Raising a 2-RDM bound without knowing the answer: 5 electrons in 6 orbitals of BO²⁺ at 1.04 Å

BO²⁺, with its nuclei 1.04 Å apart along z. We keep 5 electrons in 6 localized ROHF/cc-pVDZ orbitals of the doublet, and freeze the other 6. Filled in the mean field: 1 = σ(B–O), 2 = πx(B–O). Half filled: 3 = πy(B–O). Empty: 4 = πx*(B–O), 5 = πy*(B–O), 6 = σ*(B–O).

H = Σ h_pq E_pq + ½ Σ (pq|rs)(E_pq E_rs − δ_qr E_ps), where E_pq = a_p†a_q + b_p†b_q, and a and b annihilate up and down electrons. Our bounds are for this finite model, defined by these rounded integrals, with h_pq = h_qp, (pq|rs) = (qp|rs) = (rs|pq) and all others zero. All energies are in millihartree.
h11 = −5289, h22 = −4105, h33 = −4166, h44 = −2899, h55 = −2840, h66 = −2547, h16 = 469, h24 = 463, h35 = 400
(11|11) = 939, (11|22) = 744, (11|33) = 760, (11|44) = 537, (11|55) = 522, (11|66) = 614, (22|22) = 704, (22|33) = 656, (22|44) = 514, (22|55) = 466, (22|66) = 531, (33|33) = 741, (33|44) = 483, (33|55) = 498, (33|66) = 537, (44|44) = 490, (44|55) = 446, (44|66) = 447, (55|55) = 486, (55|66) = 440, (66|66) = 475
(12|12) = 127, (13|13) = 130, (14|14) = 27, (15|15) = 24, (16|16) = 101, (23|23) = 33, (24|24) = 126, (25|25) = 12, (26|26) = 35, (34|34) = 12, (35|35) = 111, (36|36) = 35, (45|45) = 21, (46|46) = 36, (56|56) = 37
(11|16) = −149, (11|24) = −119, (11|35) = −110, (22|16) = −111, (22|24) = −132, (22|35) = −106, (33|16) = −122, (33|24) = −127, (33|35) = −137, (44|16) = −28, (44|24) = −9, (44|35) = −14, (55|16) = −19, (55|24) = −3, (55|35) = 4, (66|16) = −64, (66|24) = −44, (66|35) = −40
(12|14) = −29, (12|26) = −13, (12|46) = 55, (13|15) = −24, (13|36) = −19, (13|56) = 55, (14|26) = 26, (14|46) = −4, (15|36) = 26, (16|24) = 86, (16|35) = 81, (23|25) = −8, (23|34) = −11, (23|45) = 16, (24|35) = 95, (25|34) = 12, (25|45) = 4, (26|46) = 4, (34|45) = 2, (36|56) = 4

We want a good lower bound on the energy E of the lowest doublet, and will compare with a trial state only at the end. The variational 2-RDM (two-electron reduced density matrix) lower bound, or bootstrap, is a semidefinite program. Its unknowns are the one- and two-body moments (expectation values), and it minimizes ⟨H⟩ under conditions that the true state meets. The moments that it finds, the minimizer, need not be those of any state. They can be taken real, and averaged over spin rotations and the changes of orbitals' signs that leave H unchanged. For an open shell, averaging over rotations makes the program smaller but the bound weaker. We start with the sum rules ⟨N⟩ = 5, ⟨E_pq N⟩ = 5⟨E_pq⟩ and ⟨S²⟩ = ¾, and with ⟨O†O⟩ ≥ 0 for every O that removes two electrons (the P condition), adds two (Q) or moves one (G). At each step we try further conditions, going on to larger ones, up to a limit, if none gains much. We shortlist them by their results, and from that list keep the cheapest that gains at least nine tenths as much as the best.

For orbital 1, say, α1 = a1†a1, β1 = b1†b1, α1′ = 1 − α1, n1 = E11, m1 = 2 − n1, q1 = n1 − 1, S1 is its spin, and z1, s1 and d1 project on zero, single and double occupation. Numbers are computed in floating point unless they are called proved. Proved bounds are rounded outwards. Unproved energies and gains can be off by 1 in their last digit, as we round them so that they add up. Working uses the printed numbers, an expectation value given without working uses the unrounded moments, and a 0 may be a small number rounded.

Step 1. P, Q and G give −15967.587. We show a few of the moments, rounded, in units of 10⁻⁴.
moment | meaning | minimizer
m2 | holes in πx(B–O) | 5124
q3 | excess electrons in πy(B–O) | 4576
n5 | electrons in πy*(B–O) | 297
m2q3 | holes in πx(B–O) times excess electrons in πy(B–O) | 4653
m2n4 | holes in πx(B–O) times electrons in πx*(B–O) | 456
m2n5 | holes in πx(B–O) times electrons in πy*(B–O) | 363
S3·S5 | spin correlation of πy(B–O) and πy*(B–O) | −109
S2·S3 | spin correlation of πx(B–O) and πy(B–O) | 90
S2·S4 | spin correlation of πx(B–O) and πx*(B–O) | −40
E42E53 | electrons from πx(B–O) to πx*(B–O) and from πy(B–O) to πy*(B–O) | −1394
E42² | a pair from πx(B–O) to πx*(B–O) | −1177
E53² | a pair from πy(B–O) to πy*(B–O) | −1030

Erdahl's T1 condition is ⟨O†O + OO†⟩ ≥ 0 for any sum O of products of three annihilators. The three-body terms cancel. T2 is like T1, but for products of a creator followed by two annihilators. The negative eigenvalues of the whole T1 matrix, over spin orbitals, add up to −751 in those units, with most weight on products of the orbitals 234 (17%), 235 (17%), 335 (8%) and 224 (8%). Those of T2 add up to −1644, led by 3†16 (5%), 2†16 (5%), 1†16 (5%) and 1†13 (4%).

To find the numbered tests, we scan thousands of simple inequalities at the minimizer, and pick a few that it breaks, favouring short ones with a large estimated gain.

(1) The spin of πx(B–O) can couple to σ(B–O) only while that holds one electron, and S1·S2 is −¾ in a singlet and ¼ in a triplet. So S1·S2 ≥ −¾ s1.
⟨¾ s1 + S1·S2⟩ = ¾(11) + (−22) = −13.75, which is impossible.

(2) The spin of σ(B–O) can't pair fully with πx(B–O), πy(B–O) and σ*(B–O) at once. They have spin j ≤ 3/2, and its product with a spin ½ is at least −(j + 1)/2. So S1·(S2 + S3 + S6) ≥ −(5/4) s1.
⟨(5/4) s1 + S1·S2 + S1·S3 + S1·S6⟩ = (5/4)(11) + (−22) + (−22) + (−13) ≈ −43, which is impossible.

T2′ extends T2 by letting each of its two squares add its own single annihilators, on any of the same orbitals, to O. Braces limit O to some orbitals. Three sets in braces give the orbitals for each of O's three factors. Doublet or quartet limits O to that spin. We can ask that a few orbitals have a positive reduced density matrix, with only the electron numbers and spins that the other orbitals can complete. Its higher moments are new unknowns, shared with any other condition on those orbitals.
A condition's cost is its number of Lagrange multipliers: one for an equation or inequality, and r(r + 1)/2 for each spin block with r rows, which makes 2034 for P, Q and G. Its least eigenvalue is that of its matrix at the current minimizer, in the moments' units, with a row for each distinct product of operators. Its gain is the rise in the bound when we add it and solve again. A density matrix has a row for each allowed state. Higher moments are chosen to make the least eigenvalue as large as possible, even where kept conditions share them.
To search for good orbitals for a type of condition, we estimate the gains of many choices, solve with up to three of the most promising, and list the best. Other candidates may just take the orbitals of a numbered test. In all we solve with 12 conditions, and list 7.
condition | cost | least eigenvalue | gain
(2) alone | 1 | – | 0.459
doublet T1 on {1}{4,6}{4,6} | 10 | −11 | 0.384
density matrix of {1,2} | 15 | −2.3 | 0.098
(1) for every choice of orbitals | 30 | – | 0.149
T1 on {1,4,6} | 37 | −11 | 0.438
T1 on {1}{4,5,6}{4,5,6} | 51 | −13 | 0.717
T2′ on {1,2} | 81 | −9.3 | 0.098
We keep T1 on {1}{4,5,6}{4,5,6}, and the bound rises to −15966.870.

Step 2. From here on we mostly pick moments that have changed a lot, or that a test below depends on.
moment | meaning | last minimizer | minimizer
m2 | holes in πx(B–O) | 5124 | 5011
q3 | excess electrons in πy(B–O) | 4576 | 4487
z1 | σ(B–O) empty | 31 | 35
S1·S2 | spin correlation of σ(B–O) and πx(B–O) | −22 | −10
E42² | a pair from πx(B–O) to πx*(B–O) | −1177 | −1217

The negative eigenvalues of T1 add up to −665, led by 234 (20%), 235 (19%), 335 (9%) and 334 (9%). Those of T2 add up to −1304, led by 1†16 (5%), 1†13 (4%), 4†34 (4%) and 5†25 (4%).

(3) Let T = S2 + S4, the spin of πx(B–O) and πx*(B–O), and R = S − T. They must couple to spin ½, so T·S = ½(S² + T² − R²) is 0 if T² = 0, and otherwise has these ranges: T² = ¾, −¼ to ¾; T² = 2, −½ to 1. So T² − T·S ≥ 0.
⟨T·R⟩ = ⟨S1·S2 + S2·S3 + S2·S5 + S2·S6 + S1·S4 + S3·S4 + S4·S5 + S4·S6⟩ = −10 + 83 + 11 + 6 + 8 + 24 + (−14) + (−18) = 90
With T·S = T² + T·R, ⟨T² − T·S⟩ = ⟨−T·R⟩ = −90, which is impossible.

(4) The spin of σ*(B–O) can couple to σ(B–O) only while that holds one electron. So S1·S6 ≥ −¾ s1.
⟨¾ s1 + S1·S6⟩ = ¾(13) + (−15) = −5.25, which is impossible.

(5) W = 2 S1·S6 + S1·S3 vanishes unless σ(B–O) has an unpaired electron. If only orbital 6 has one too, W ≥ −3/2, and if only 3 has, W ≥ −¾. If both have, W is ¾ in the quartet and −¾ ± ½√3 in the doublets. So, rounding down, W ≥ −(13/8) s1.
⟨(13/8) s1 + 2 S1·S6 + S1·S3⟩ = (13/8)(13) + 2(−15) + (−18) ≈ −26.9, which is impossible.

We solve with 15 conditions, and list 11.
condition | cost | least eigenvalue | gain
(3) alone | 1 | – | 0.088
(5) alone | 1 | – | 0.117
(2) alone | 1 | – | 0.166
(3) for every choice of orbitals | 15 | – | 0.090
(4) for every choice of orbitals | 30 | – | 0.083
quartet T2 on {1,3,5}†{1,6}{3,6} | 45 | −8.9 | 0.239
T1 on {2,3}{2,3}{2,4,5} | 58 | −75 | 0.159
density matrix of {1,3,6} | 104 | −0.72 | 0.285
doublet T1 on {2,3}{2,4,5}{3,4,5} | 171 | −79 | 0.562
density matrices of {1,3,6} and {1,5,6} | 208 | −0.72 | 0.337
T1 on {2,3,4,5} | 220 | −79 | 0.563
We keep doublet T1 on {2,3}{2,4,5}{3,4,5}, and the bound rises to −15966.308.

Step 3.
moment | meaning | last minimizer | minimizer
z2 | πx(B–O) empty | 178 | 125
m1q3 | holes in σ(B–O) times excess electrons in πy(B–O) | −13 | 7
q3n5 | excess electrons in πy(B–O) times electrons in πy*(B–O) | −151 | −163
S2·S3 | spin correlation of πx(B–O) and πy(B–O) | 83 | 39
E32² | a pair from πx(B–O) to πy(B–O) | 250 | 50

The negative eigenvalues of T1 add up to −114, led by 135 (15%), 156 (15%), 124 (11%) and 136 (11%). Those of T2 add up to −845, led by 1†16 (8%), 1†13 (6%), 1†12 (6%) and 4†24 (4%).

(6) X = α3 + α5 + α6 − α1′ takes integer values, so X(X − 1) ≥ 0.
⟨½X(X − 1)⟩ = ⟨α1′ − α1′α3 − α1′α5 − α1′α6 + α3α5 + α3α6 + α5α6⟩ = 41 − 27 − 13 − 29 + 1 + 19 + 1 = −7, which is impossible.

(7) X = m2 − n4, or 2 less the electrons in πx(B–O) and πx*(B–O), takes integer values, so X² ≥ X.
⟨X⟩ = ⟨m2 − n4⟩ = 4965 − 254 = 4711
⟨X²⟩ = ⟨m2 + n4 + 2 z2 + 2 d4 − 2 m2n4⟩ = 4965 + 254 + 2(125) + 2(69) − 2(463) = 4681
⟨½X(X − 1)⟩ = ½(4681) − ½(4711) = −15, which is impossible.

We solve with 13 conditions, and list 8.
condition | cost | least eigenvalue | gain
(6) alone | 1 | – | 0.145
(7) alone | 1 | – | 0.027
quartet T2 on {1,6}†{1,5,6}{3,5,6} | 78 | −6.6 | 0.241
T1 on {2,3,4,5} | 220 | −0.08 | 0.001
quartet T2 on {1,3,5,6} | 300 | −9.7 | 0.398
density matrices of {1,3,6}, {1,4,6} and {1,5,6} | 312 | −0.66 | 0.385
doublet T1 on {1}{2,3,4,5,6}{1,2,3,4,5,6} | 465 | −9.6 | 0.110
T1 on {1}{1,2,3,4,6}{2,3,4,5,6} | 490 | −8.7 | 0.137
The last addition has cut the gain of T1 on {2,3,4,5} from 0.563 to 0.001. We keep quartet T2 on {1,3,5,6}, and the bound rises to −15965.910.

Step 4.
moment | meaning | last minimizer | minimizer
q3 | excess electrons in πy(B–O) | 4443 | 4502
S1·S4 | spin correlation of σ(B–O) and πx*(B–O) | 9 | 1
S2·S6 | spin correlation of πx(B–O) and σ*(B–O) | 8 | 0
S4·S6 | spin correlation of πx*(B–O) and σ*(B–O) | −19 | −22
E41E62 | electrons from σ(B–O) to πx*(B–O) and from πx(B–O) to σ*(B–O) | −193 | −243

The negative eigenvalues of T1 add up to −91, led by 116 (16%), 136 (10%), 124 (9%) and 234 (9%). Those of T2 add up to −588, led by 6†24 (6%), 6†16 (5%), 4†24 (5%) and 6†26 (5%).

(8) While σ*(B–O) holds one electron, the other orbitals have spin 0 or 1, to make ½ in all. Then S6·S = ½(S² + S6² − (S − S6)²) is ¾ or −¼. So S6·S ≥ −¼ s6.
⟨S6·S⟩ = ⟨¾ s6 + S1·S6 + S2·S6 + S3·S6 + S4·S6 + S5·S6⟩ = ¾(36) + (−18) + 0 + 8 + (−22) + (−14) = −19
⟨¼ s6 + S6·S⟩ = ¼(36) + (−19) = −10, which is impossible.

(9) The spin of σ*(B–O) can't pair fully with σ(B–O), πx*(B–O) and πy*(B–O) at once. They have spin j ≤ 3/2. So S6·(S1 + S4 + S5) ≥ −(5/4) s6.
⟨(5/4) s6 + S1·S6 + S4·S6 + S5·S6⟩ = (5/4)(36) + (−18) + (−22) + (−14) = −9, which is impossible.

We solve with 12 conditions, and list 8.
condition | cost | least eigenvalue | gain
(8) alone | 1 | – | 0.054
(8) for every choice of orbitals | 6 | – | 0.060
quartet T2 on {1,4,6}†{1,4,6}{2,4,6} | 171 | −7.7 | 0.312
density matrices of {1,4,6} and {2,4,6} | 208 | −0.80 | 0.261
quartet T2 on {1,2,4,6} | 300 | −7.9 | 0.325
density matrix of {1,4,5,6} | 846 | −0.15 | 0.740
T1 on {1,2,4,5,6} | 875 | −6.3 | 0.043
T1 on {1,6}{1,2,3,6}{2,3,4,5,6} | 1008 | −15 | 0.205
We keep the density matrix of {1,4,5,6}, and the bound rises to −15965.170.

Step 5.
moment | meaning | last minimizer | minimizer
m1 | holes in σ(B–O) | 80 | 73
m2 | holes in πx(B–O) | 5025 | 4756
q3 | excess electrons in πy(B–O) | 4502 | 4235
S1·S2 | spin correlation of σ(B–O) and πx(B–O) | −13 | −23
E42² | a pair from πx(B–O) to πx*(B–O) | −1159 | −1244

The negative eigenvalues of T1 add up to −72, led by 136 (16%), 124 (14%), 135 (12%) and 116 (12%). Those of T2 add up to −435, led by 4†24 (8%), 5†35 (8%), 1†16 (5%) and 1†12 (5%).

(10) W = 3 S1·S6 + 2 S1·S2 vanishes unless σ(B–O) has an unpaired electron. If only orbital 6 has one too, W ≥ −9/4, and if only 2 has, W ≥ −3/2. If both have, W is 5/4 in the quartet and −5/4 ± ½√7 in the doublets. So, rounding down, W ≥ −(21/8) s1.
⟨(21/8) s1 + 3 S1·S6 + 2 S1·S2⟩ = (21/8)(31) + 3(−17) + 2(−23) ≈ −15.6, which is impossible.

We solve with 17 conditions, and list 9.
condition | cost | least eigenvalue | gain
(10) for every choice of orbitals | 120 | – | 0.021
density matrices of {1,2,3}, {1,2,4}, {1,2,6} and {1,3,6} | 416 | −0.51 | 0.152
T2′ on {1,2,6} | 606 | −4.8 | 0.034
T1 on {1,3,4,5,6} | 875 | −5.9 | 0.041
quartet T2 on {1,2,3,4,6} | 1275 | −5.6 | 0.098
T1 on {1,2,6}{1,3,6}{2,3,4,5,6} | 1312 | −13 | 0.096
T2′ on {1,2,4,6}†{1,4,6}{1,2,4,6} | 2646 | −7.8 | 0.196
all of T1 | 2695 | −14 | 0.478
T2′ on {2,3,4,5} | 2928 | −24 | 1.379
We keep T2′ on {2,3,4,5}, and the bound rises to −15963.791.

Step 6. The unit is now 10⁻⁵.
moment | meaning | last minimizer | minimizer
m2 | holes in πx(B–O) | 47558 | 45895
m2n4 | holes in πx(B–O) times electrons in πx*(B–O) | 4741 | 4059
S1·S6 | spin correlation of σ(B–O) and σ*(B–O) | −168 | −216
S2·S5 | spin correlation of πx(B–O) and πy*(B–O) | −3 | −141
E61E42 | electrons from σ(B–O) to σ*(B–O) and from πx(B–O) to πx*(B–O) | −6867 | −7866

The negative eigenvalues of T1 add up to −623, led by 136 (27%), 116 (14%), 135 (9%) and 224 (8%). Those of T2 add up to −3085, led by 6†16 (9%), 1†16 (8%), 2†16 (8%) and 6†26 (7%).

(11) This tests the amplitude for moving two electrons from σ(B–O) and πx*(B–O) to πx(B–O) and σ*(B–O) with the T2 operators u = b1†a1a6, v = b2†a1a4 and w = b3†a1a5, writing (u,v) for ⟨u†v + vu†⟩.
(u,u) = ⟨α1β1′α6 + α1′β1α6′⟩ = ⟨α1′ − α1′β1′ − α1′α6 + β1′α6⟩ = 383 − 176 − 317 + 173 = 63
(v,v) = ⟨α1β2′α4 + α1′β2α4′⟩ = ⟨α1′ − α1′β2′ − α1′α4 + β2′α4⟩ = 383 − 305 − 92 + 884 = 870
(w,w) = ⟨α1β3′α5 + α1′β3α5′⟩ = ⟨α5 + α1′β3 − α1′α5 − β3α5⟩ = 1217 + 144 − 96 − 555 = 710
(u,v) = ⟨−a6†b2†b1a4⟩ = 241
(u,w) = ⟨−a6†b3†b1a5⟩ = 130
(v,w) = ⟨−a4†b3†b2a5⟩ = 29
For O = 13u − 3v − 2w, (O,O) = 169(63) + 9(870) + 4(710) − 78(241) − 52(130) + 12(29) = −3893, which is impossible.

condition | cost | least eigenvalue | gain
(11) with any coefficients | 6 | −22 | 0.032
T2 on {1,2,3}†{1}{4,5,6} | 216 | −22 | 0.032
quartet T2 on {2,3,4,5,6}†{1,4,5,6}{2,4,5,6} | 1275 | −50 | 0.191
density matrices of {1,2,3,6} and {1,3,5,6} | 1692 | −3.1 | 1.259
all of T1 | 2695 | −108 | 0.443
quartet T2 | 4095 | −76 | 0.641
T2 on {1,2,3,4,5,6}†{1,6}{1,2,3,4,5,6} | 8745 | −126 | 0.972
We keep the density matrices of {1,2,3,6} and {1,3,5,6}, and the bound rises to −15962.532.

Step 7. The unit is now 10⁻⁴.
moment | meaning | last minimizer | minimizer
m2 | holes in πx(B–O) | 4590 | 5310
q3 | excess electrons in πy(B–O) | 4111 | 4839
s3 | πy(B–O) singly occupied | 5709 | 4992
E53 | an electron from πy(B–O) to πy*(B–O) | 715 | 824
E53² | a pair from πy(B–O) to πy*(B–O) | −792 | −927

The negative eigenvalues of T1 add up to −40, led by 116 (23%), 335 (9%), 126 (8%) and 124 (8%). Those of T2 add up to −64, led by 6†16 (10%), 2†14 (8%), 3†15 (7%) and 1†16 (7%).

condition | cost | least eigenvalue | gain
density matrices of {1,2,4}, {1,2,5}, {1,3,4} and {2,3,4} | 416 | −0.12 | 0.058
doublet T1 | 2485 | −8.4 | 0.182
all of T1 | 2695 | −8.4 | 0.182
quartet T2 | 4095 | −1.5 | 0.036
We keep doublet T1, and the bound rises to −15962.350.

We stop here, as the conditions' gains have become small next to their total so far.

How much is still missing? The bound has risen by 5.237, while the sum of T2's negative eigenvalues, in units of 10⁻⁴, has gone from −1644 to −40. But that sum can't see what T2 itself misses, so a small one doesn't mean a small gap. To know, we need an upper bound.
A configuration lists the number of electrons in each orbital. The upper bound comes from a trial state, here the lowest doublet eigenvector, at −15958.772. Its main configurations, with their weights rounded down, are 221000 97.5%, 201200 0.88%, 210110 0.73%, 111101 0.25%, 211100 0.24%, 120011 0.11%. So the gap was 8.815 and is now 3.578, with 59% of it closed.

These seven additions cost 8473. Leaving out each addition in turn would lose 0.000, 0.000, 0.000, 0.333, 1.378, 0.998 and 0.182. So quartet T2 on {1,3,5,6}, for one, could now be dropped. For comparison, P, Q and G would leave 6.853 with all of T1 at a cost of 2695, or 0.755 with all of T2′ at a cost of 30201.

For the member of the multiplet with Sz = S, which S₊ annihilates, instead of the average over rotations, P, Q and G alone would cost 5772 and leave an energy gap of 3.602.

For the conditions that we kept, the Lagrange multipliers write H as a constant plus terms with nonnegative expectation values (a sum-of-squares certificate, too long to print). Rounding them and the trial state, checking in exact arithmetic and rounding the result outwards proves −15962.350 ≤ E ≤ −15958.772.
Evaluating the certificate in the trial state shows where the remaining gap is, rounded so as to add up: 0.459 in P, 0.021 in Q, 0.638 in G, 0.139 in the density matrix of {1,4,5,6}, 1.536 in T2′ on {2,3,4,5}, 0.462 in the density matrices of {1,2,3,6} and {1,3,5,6} and 0.323 in doublet T1. The other conditions have under 0.001 each.